Adsorbed layer on the two-sublattice honeycomb lattice, with a hard core, V₂, V₂′, ε_A and ε_B

The infinite two-sublattice honeycomb lattice consists of the integer points (x, y) with x − y ≡ 1 (type A) or 2 (type B) mod 3, with metric R² = x² + xy + y². Each site has an occupation n = 0 or 1, and H = Σ V nᵢnⱼ, counting each pair once, with couplings labelled by symmetry class. No two particles may form a pair of class 1. A particle also costs ε_A on type A and ε_B on type B. The particles model adatoms on the fcc (A) and hcp (B) hollows of a (111) face, ignoring any lower symmetry of the substrate.

class | R² | example | pairs per site
1 | 1 | (1,0) to (0,1), A–B | 3/2
2 | 3 | (1,0) to (0,2), A–A | 3/2
2′ | 3 | (2,0) to (0,1), B–B | 3/2

Bound the least energy per site E₀ at each coverage θ from 0 to close packing, for (V₂, V₂′, ε_A, ε_B) = (4, 3, 4, 0), (20, 3, 0, 7), (12, 3, 11, 0), (20, 9, 0, 14), (5, 5, 4, 0) and (12, 9, 0, 10).

With spatial averages θ = ⟨n⟩ and P = ⟨nᵢnⱼ⟩, the energy per site is E = (3/2)V₂P₂ + (3/2)V₂′P₂′ + (1/2)ε_A θ_A + (1/2)ε_B θ_B. An inequality that holds in every state of a small cluster can be averaged over all the cluster's symmetry images. That makes it a linear constraint on these moments in any configuration, periodic or not. Below, a, b, c, … are the values on a cluster's sites, in order, and brackets give the classes of their pairs. Coexisting domains of two structures attain the chord between their points (θ, E). Kanamori's method proves a chord to be E₀ by writing E minus the chord as a sum of nonnegative terms. Overall θ = (θ_A + θ_B)/2.

For (4, 3, 4, 0), E = 2θ_A + 6P₂ + (9/2)P₂′. A search of periodic cells suggests these structures, with moments (θ_A, θ_B, P₂, P₂′):
I: the empty lattice; (0, 0, 0, 0); θ = 0, E = 0
II: particles only at (0,1), with periods (3,0), (0,3) (6-site √3×√3 cell); (0, 1/3, 0, 0); θ = 1/6, E = 0
III: particles only at (1,0), (1,2), with periods (2,2), (−2,4) (8-site 2×2 cell); (1/4, 1/4, 0, 0); θ = 1/4, E = 1/2
IV: particles only where 4x − y ≡ 1, 8, 11, 14, 20 mod 21 (14-site √7×√7 cell); (1/7, 4/7, 0, 2/7); θ = 5/14, E = 11/7
V: vacancies on type A and particles on type B; (0, 1, 0, 1); θ = 1/2, E = 9/2

Chord I–II is exact, as E = 2θ_A + 6P₂ + (9/2)P₂′ ≥ 0.
On the centred triangle a (1,−1), b (1,0), c (2,0), d (0,1) [types BABB; ab, bc, bd excluded; ac, ad, cd in class 2′], the integer N = a+b+c+d has ⟨N⟩ = θ_A + 3θ_B and ⟨N²⟩ = θ_A + 3θ_B + 6P₂′, so (N−1)(N−2) ≥ 0 gives L₁ = 1 − θ_A − 3θ_B + 3P₂′ ≥ 0.
Chord II–III is exact, as E − (6θ − 1) = L₁ + 6P₂ + (3/2)P₂′ ≥ 0.
On the centred triangle a (1,0), b (−1,1), c (0,1), d (0,2) [types AABA; ac, bc, cd excluded; ab, ad, bd in 2], N = a+b+c+d has ⟨N⟩ = 3θ_A + θ_B and ⟨N²⟩ = 3θ_A + θ_B + 6P₂, so (N−1)(N−2) ≥ 0 gives L₂ = 1 − 3θ_A − θ_B + 3P₂ ≥ 0.
Chord III–IV is exact, as E − (10θ − 2) = (3/2)L₁ + (1/2)L₂ + (9/2)P₂ ≥ 0.
On (1,0), (2,0), (0,1) [types ABB; ab, ac excluded; bc in 2′], (a+b+c−1)(a+b+c−2) ≥ 0 gives L₃ = 1 − θ_A − 2θ_B + P₂′ ≥ 0.
Chord IV–V is exact, as E − ((41/2)θ − 23/4) = (5/4)L₂ + (9/2)L₃ + (9/4)P₂ ≥ 0.
On (2,0), (0,1) [types BB; in class 2′], L₄ = ⟨a(1−b)⟩ = θ_B − P₂′ ≥ 0.
Also 1/2 − θ = (1/2)L₃ + (1/2)L₄, so V is close-packed.

So at chemical potential μ the ground state has θ = 1/6 for 0 < μ < 6, θ = 1/4 for 6 < μ < 10 and θ = 5/14 for 10 < μ < 41/2. A linear program at fixed θ also bounds E₀, starting from the range that the one-site moments leave each term alone (Fréchet's inequalities). The table gives its bound at the θ of II, III, IV and V as larger clusters are admitted, and the worst gap there, relative to |E| = 9/2 of V.

θ | 1/6 | 1/4 | 5/14 | 1/2 | gap
each term alone (Fréchet) | 0 | 0 | 3/7 | 1 | 78%
plus L on ≤ 3 sites | 0 | 0 | 6/7 | 13/4 | 28%
plus L on ≤ 4 sites | 0 | 1/2 | 11/7 | 9/2 | 0

For (20, 3, 0, 7), E = (7/2)θ_B + 30P₂ + (9/2)P₂′. The candidates are:
I: θ = 0, E = 0
VI: particles only at (1,0), with periods (3,0), (0,3) (6-site √3×√3 cell); (1/3, 0, 0, 0); θ = 1/6, E = 0
III: θ = 1/4, E = 7/8
IV: θ = 5/14, E = 23/7
V: θ = 1/2, E = 8

Chord I–VI is exact, as E = (7/2)θ_B + 30P₂ + (9/2)P₂′ ≥ 0.
Chord VI–III is exact, as E − ((21/2)θ − 7/4) = (7/4)L₂ + (99/4)P₂ + (9/2)P₂′ ≥ 0.
Chord III–IV is exact, as E − ((45/2)θ − 19/4) = (3/2)L₁ + (13/4)L₂ + (81/4)P₂ ≥ 0.
Chord IV–V is exact, as E − (33θ − 17/2) = 4L₂ + (9/2)L₃ + 18P₂ ≥ 0.
So θ = 1/6 for 0 < μ < 21/2, θ = 1/4 for 21/2 < μ < 45/2 and θ = 5/14 for 45/2 < μ < 33. At θ = 1/2 the linear program's bound, with Fréchet's inequalities always kept, drops from 8 to 4 without L₂. No other single L matters there.

For (12, 3, 11, 0), E = (11/2)θ_A + 18P₂ + (9/2)P₂′. The candidates are:
I: θ = 0, E = 0
II: θ = 1/6, E = 0
VII: particles only at (2,0), (0,1), with periods (3,0), (0,3) (6-site √3×√3 cell); (0, 2/3, 0, 1/3); θ = 1/3, E = 3/2
V: θ = 1/2, E = 9/2

Chord I–II is exact, as E = (11/2)θ_A + 18P₂ + (9/2)P₂′ ≥ 0.
Chord II–VII is exact, as E − (9θ − 3/2) = (3/2)L₁ + (5/2)θ_A + 18P₂ ≥ 0.
Chord VII–V is exact, as E − (18θ − 9/2) = (9/2)L₃ + θ_A + 18P₂ ≥ 0.
So θ = 1/6 for 0 < μ < 9 and θ = 1/3 for 9 < μ < 18.

For (20, 9, 0, 14), E = 7θ_B + 30P₂ + (27/2)P₂′. The candidates are:
I: θ = 0, E = 0
VI: θ = 1/6, E = 0
III: θ = 1/4, E = 7/4
IV: θ = 5/14, E = 55/7
VIII: particles only at (0,−1), (4,−1), (1,0), (−1,1), (3,1), (1,2), (−1,3), (2,3), (3,4), with periods (6,0), (0,6) (24-site 2√3×2√3 cell); (1/4, 1/2, 1/12, 1/4); θ = 3/8, E = 75/8
V: θ = 1/2, E = 41/2

Chord I–VI is exact, as E = 7θ_B + 30P₂ + (27/2)P₂′ ≥ 0.
Chord VI–III is exact, as E − (21θ − 7/2) = (7/2)L₂ + (39/2)P₂ + (27/2)P₂′ ≥ 0.
Chord III–IV is exact, as E − (57θ − 25/2) = (9/2)L₁ + 8L₂ + 6P₂ ≥ 0.
Chord IV–VIII is exact, as E − (85θ − 45/2) = (1/2)L₁ + 10L₂ + 12L₃ ≥ 0.
On a (2,−2), b (0,−1), c (1,−1), d (3,−1), e (1,0), f (2,0), g (−1,1), k (0,1), l (2,1), m (0,2) [types AABAABABAA], add these lines, whose means follow the arrows:
  −(a + b + d + g + l + m) − 5e → −11θ_A
  −3(c + f + k) → −9θ_B
  ab + ae + be + de + dl + eg + el + em + gm − (ad + bg + lm) → 6P₂
  cf + ck + fk → 3P₂′
Over 189 allowed states the least sum is −6, so L₅ = 6 − 11θ_A − 9θ_B + 6P₂ + 3P₂′ ≥ 0.
Chord VIII–V is exact, as E − (89θ − 24) = 9L₂ + 12L₃ + (1/2)L₅ ≥ 0.
So θ = 1/6 for 0 < μ < 21, θ = 1/4 for 21 < μ < 57, θ = 5/14 for 57 < μ < 85 and θ = 3/8 for 85 < μ < 89. At θ = 1/2 the linear program's bound drops from 41/2 to 161/8 without L₅. No other single L matters there.

For (5, 5, 4, 0), E = 2θ_A + (15/2)P₂ + (15/2)P₂′. The candidates are:
I: θ = 0, E = 0
II: θ = 1/6, E = 0
III: θ = 1/4, E = 1/2
IV: θ = 5/14, E = 17/7
VIII: θ = 3/8, E = 3
V: θ = 1/2, E = 15/2

Chord I–II is exact, as E = 2θ_A + (15/2)P₂ + (15/2)P₂′ ≥ 0.
Chord II–III is exact, as E − (6θ − 1) = L₁ + (15/2)P₂ + (9/2)P₂′ ≥ 0.
Chord III–IV is exact, as E − (18θ − 4) = (5/2)L₁ + (3/2)L₂ + 3P₂ ≥ 0.
Chord IV–VIII is exact, as E − (32θ − 9) = (1/2)L₁ + (5/2)L₂ + 6L₃ ≥ 0.
Chord VIII–V is exact, as E − (36θ − 21/2) = (3/2)L₂ + 6L₃ + (1/2)L₅ ≥ 0.
So θ = 1/6 for 0 < μ < 6, θ = 1/4 for 6 < μ < 18, θ = 5/14 for 18 < μ < 32 and θ = 3/8 for 32 < μ < 36. At θ = 1/2 the linear program's bound drops from 15/2 to 29/4 without L₃ and 57/8 without L₅. No other single L matters there.

For (12, 9, 0, 10), E = 5θ_B + 18P₂ + (27/2)P₂′. The candidates are:
I: θ = 0, E = 0
VI: θ = 1/6, E = 0
III: θ = 1/4, E = 5/4
IX: particles only where 4x − y ≡ 1, 4, 7, 14, 16 mod 21 (14-site √7×√7 cell); (4/7, 1/7, 2/7, 0); θ = 5/14, E = 41/7
X: particles only at (0,−1), (4,−1), (1,0), (−1,1), (2,1), (3,2), (−1,3), (1,3), (3,4), with periods (6,0), (0,6) (24-site 2√3×2√3 cell); (1/2, 1/4, 1/4, 1/12); θ = 3/8, E = 55/8
XI: particles only at (1,−4), (0,−1), (−4,0), (1,0), (5,0), (−1,1), (2,1), (6,1), (1,3), (0,5), (0,7), (1,8), with periods (3,3), (−6,9) (30-site cell); (2/5, 2/5, 2/9, 2/9); θ = 2/5, E = 9
XII: particles on type A and vacancies on type B; (1, 0, 1, 0); θ = 1/2, E = 18

Chord I–VI is exact, as E = 5θ_B + 18P₂ + (27/2)P₂′ ≥ 0.
Chord VI–III is exact, as E − (15θ − 5/2) = (5/2)L₂ + (21/2)P₂ + (27/2)P₂′ ≥ 0.
Chord III–IX is exact, as E − (43θ − 19/2) = (7/2)L₁ + 6L₂ + 3P₂′ ≥ 0.
On (1,0), (0,1), (0,2) [types ABA; ab, bc excluded; ac in 2], (a+b+c−1)(a+b+c−2) ≥ 0 gives L₆ = 1 − 2θ_A − θ_B + P₂ ≥ 0.
Chord IX–X is exact, as E − (57θ − 29/2) = (9/2)L₁ + 4L₂ + 6L₆ ≥ 0.
On a (2,−2), b (0,−1), c (1,−1), d (3,−1), e (1,0), f (2,0), g (4,0), k (−1,1), l (0,1), m (2,1), o (3,1), p (0,2), r (1,2), s (3,2), t (−2,3), u (−1,3), v (1,3), w (−1,4) [types AABAABAABABABAABAA], add:
  −3(a + b + d + g + k + s + t + v + w) − 14(e + m + p) → −69θ_A
  −9(c + o + u) − 13(f + l + r) → −66θ_B
  3(ab + ae + be + de + dm + ek + gm + gs + kp + ms + mv + pt + pv + pw + tw) + em + ep + mp − 3(ad + bk + dg + kt + sv + vw) → 30P₂
  3(cf + cl + fo + lu + or + ru) + 2(fl + fr + lr) → 24P₂′
Over 9,407 allowed states the least sum is −42, so L₇ = 14 − 23θ_A − 22θ_B + 10P₂ + 8P₂′ ≥ 0.
On a (3,−2), b (1,−1), c (3,−1), d (4,−1), e (−1,0), f (1,0), g (2,0), k (−1,1), l (0,1), m (2,1), o (3,1), p (−2,2), r (0,2), s (1,2), t (−1,3), u (1,3), v (2,3), w (0,4) [types BBABBABABABBABBABB], add:
  −9(c + k + u) − 13(f + m + r) → −66θ_A
  −3(a + b + d + e + o + p + t + v + w) − 14(g + l + s) → −69θ_B
  3(cf + cm + fk + kr + mu + ru) + 2(fm + fr + mr) → 24P₂
  3(ad + ag + bg + bl + dg + el + ep + go + lp + lt + os + st + sv + sw + vw) + gl + gs + ls − 3(ab + be + do + ov + pt + tw) → 30P₂′
Over 9,407 allowed states the least sum is −42, so L₈ = 14 − 22θ_A − 23θ_B + 8P₂ + 10P₂′ ≥ 0.
Chord X–XI is not proved: E − (85θ − 226/9) = (1/2)L₅ + 5L₆ + (1/9)L₇ + (10/9)L₈ ≥ 0 falls 1/9 short.
Chord XI–XII is not proved: E − (90θ − 491/18) = (7/2)L₃ + 9L₆ + (5/18)L₇ + (7/9)L₈ ≥ 0 falls 5/18 short, at moments (4/9, 4/9, 1/3, 1/3) for which no structure was found.
So θ = 1/6 for 0 < μ < 15, θ = 1/4 for 15 < μ < 43 and θ = 5/14 for 43 < μ < 57. This leaves out the structures next to an unproved chord. At θ = 1/2 the linear program's bound drops from 18 to 631/36 without L₃ and 155/9 without L₆. No other single L matters there.

The searches whose results were kept took 2 s.